A particle in a wavy disc with the harmonic 3

A hard wall follows (1.25ρ cos t, ρ sin t), with ρ = 1 + 0.15 cos 3t. Bound the lowest eigenvalue λ of the continuum −∇² inside.

Bounds, including those on the sums u and v, are rounded outwards (lower ones down, upper ones up). Percentages come from the printed bounds.

The area is 1.2640625π, so Faber–Krahn gives λ ≥ 4.575. In polar coordinates, these two sums solve −∇²ψ = k²ψ exactly, for k = 2.16 and 2.31:

u = J₀(2.16r) − 0.13 J₁(2.16r) cos θ + 0.32 J₂(2.16r) cos 2θ + 0.88 J₃(2.16r) cos 3θ
v = J₀(2.31r) − 0.14 J₁(2.31r) cos θ + 0.23 J₂(2.31r) cos 2θ + 0.73 J₃(2.31r) cos 3θ

Along the part of the wall that symmetry doesn't repeat, with each term rounded to three decimals and left out if that gives zero:

t | r, θ | u on the wall | v on the wall
0° | 1.438, 0.0° | −0.294 − 0.039 + 0.156 + 0.288 = 0.111 | −0.349 − 0.030 + 0.110 + 0.264 = −0.005
15° | 1.366, 12.1° | −0.243 − 0.045 + 0.142 + 0.213 = 0.067 | −0.308 − 0.038 + 0.102 + 0.198 = −0.046
30° | 1.192, 24.8° | −0.085 − 0.056 + 0.095 + 0.055 = 0.009 | −0.166 − 0.054 + 0.071 + 0.052 = −0.097
45° | 1.012, 38.7° | 0.118 − 0.057 + 0.028 − 0.062 = 0.027 | 0.035 − 0.058 + 0.021 − 0.060 = −0.062
60° | 0.908, 54.2° | 0.247 − 0.044 − 0.035 − 0.103 = 0.065 | 0.168 − 0.047 − 0.027 − 0.101 = −0.007
75° | 0.911, 71.5° | 0.243 − 0.024 − 0.088 − 0.090 = 0.041 | 0.165 − 0.025 − 0.069 − 0.088 = −0.017
90° | 1.000, 90.0° | 0.133 − 0.124 = 0.009 | 0.050 − 0.096 = −0.046
105° | 1.127, 108.5° | −0.015 + 0.021 − 0.111 + 0.148 = 0.043 | −0.098 + 0.021 − 0.084 + 0.142 = −0.019
120° | 1.228, 125.8° | −0.121 + 0.035 − 0.047 + 0.206 = 0.073 | −0.200 + 0.033 − 0.035 + 0.195 = −0.007
135° | 1.252, 141.3° | −0.144 + 0.045 + 0.033 + 0.098 = 0.032 | −0.221 + 0.041 + 0.024 + 0.093 = −0.063
150° | 1.192, 155.2° | −0.085 + 0.056 + 0.095 − 0.055 = 0.011 | −0.166 + 0.054 + 0.071 − 0.052 = −0.093
165° | 1.104, 167.9° | 0.011 + 0.067 + 0.125 − 0.138 = 0.065 | −0.073 + 0.066 + 0.095 − 0.133 = −0.045
180° | 1.063, 180.0° | 0.058 + 0.070 + 0.132 − 0.158 = 0.102 | −0.025 + 0.071 + 0.101 − 0.152 = −0.005

A fine grid with a bound on the second derivative proves u ≥ 0.0050 and v ≤ −0.0021 on the whole wall. As v(0) = 1, a nodal domain of v lies inside, so λ ≤ 2.31² = 5.3361. If u were negative somewhere inside, that nodal domain would have the level 2.16², and so by Faber–Krahn an area of at least 1.239π. For r ≤ 0.2, |Jₘ(x)| ≤ (x/2)ᵐ/m! gives u ≥ J₀(0.432) − 0.038 > 0. The remaining area 1.2240625π is too small. So u is positive, and by Barta λ ≥ 2.16² = 4.6656. Linear programs for the coefficients, which must leave a margin for the gaps in the grid, give:

highest order | lower | upper | gap/upper | time
0 | 2.79 | 7.21 | 61% | 0.2 s
1 | 3.23 | 6.42 | 50% | 0.3 s
2 | 3.65 | 6.40 | 43% | 0.3 s
4 | 4.72 | 5.31 | 11% | 0.5 s
7 | 4.90 | 5.12 | 4.3% | 0.6 s
11 | 4.960 | 5.050 | 1.8% | 0.9 s
17 | 4.993 | 5.016 | 0.46% | 1.8 s

The best lower bound, 4.993, beats Faber–Krahn by 9.1%.